The lowest S level of three bosons on a centre of charge 14, from its neighbours in Z

Three identical spinless bosons of unit mass and charge −1 move around a fixed charge Z = 14. In the continuum and in atomic units, H = Σᵢ(pᵢ²/2 − 14/rᵢ) + Σᵢ<ⱼ 1/rᵢⱼ. The sector S has L = 0 and even parity, with multiplets at E₁ ≤ E₂ ≤ …. Separate calculations give lower bounds on E₁ for two other values of the attracting charge Z, and for each a trial state with kinetic energy at most T, ⟨Σ1/rᵢ⟩ at least A and repulsion at most B:
Z | E₁ ≥ | T | A | B
10 | −132.05327 | 132.05324 | 28.12525 | 17.14612
18 | −453.05447 | 453.05443 | 52.12508 | 32.14267
What do these prove about E₁ at Z = 14, with no new integrals?

Bounds are rounded outwards (lower ones down, upper ones up), with square roots rounded up and E₁/Z² down. Gaps come from the printed bounds.

E₁ is a minimum over states, so each row gives an upper bound T − 14A + B. Shrinking all lengths by s makes that s²T − s(14A − B), whose least value is −(14A − B)²/(4T).
From Z = 10: 14A − B = 376.60738, so E₁ ≤ −244.55414 as it stands, and E₁ ≤ −268.51502 at s ≈ 1.4260.
From Z = 18: 14A − B = 697.60845, so E₁ ≤ −244.55402 as it stands, and E₁ ≤ −268.54253 at s ≈ 0.7699.

Without repulsion the sector begins with 1s³ at −294, so E₁ ≥ −(3/2)Z² ≥ −294. Gaps below are measured from −268.54253, relative to the 25.45747 between these two.

1. In lengths 1/Z, H/Z² has a unit attracting charge and a positive repulsion of strength 1/Z. So E₁/Z² can only rise as Z falls, and E₁ ≥ (7/9)² × (−453.05447) ≥ −274.06999, a gap of 22%.
2. A minimum of linear functions of Z is concave, and lies above its chords. As 14 = (1/2)·10 + (1/2)·18, E₁ ≥ (1/2)(−132.05327) + (1/2)(−453.05447) ≥ −292.55387, a gap of 94%. Even −(3/2)Z² alone would lose (3/2) × 4 × 4 = 24.0 to this chord, against the 24.0 lost here.
3. Likewise E₁/Z² is concave in 1/Z. As 1/14 = (5/14)/10 + (9/14)/18, E₁ ≥ 196[(5/14)(−1.32053270) + (9/14)(−1.39831627)] ≥ −268.62514, a gap of 0.32%.
4. By the dilation above, √(−E₁) is a maximum of the linear functions (ZA − B)/(2√T), so it's convex in Z. Then √(−E₁) ≤ (1/2) × 11.4914434 + (1/2) × 21.2850763, and E₁ ≥ −268.57507, a gap of 0.13%.
5. Its slope never exceeds the limit √(3/2), so Z = 10 alone gives √(−E₁) ≤ 11.4914434 + 4 × 1.2247449, and E₁ ≥ −268.64597, a gap of 0.41%.

Thus −268.57507 ≤ E₁ ≤ −268.54253, by step 4. Uncertified, an interpolation of separate variational energies at Z = 4, 6, 10 and 18 gives E₁ ≈ −268.55400, and step 4 with those energies as inputs gives −268.57502. So of the gap of 0.03254, about 0.01147 is in the borrowed trial state, 0.02102 in the chord and 0.00005 in the given lower bounds.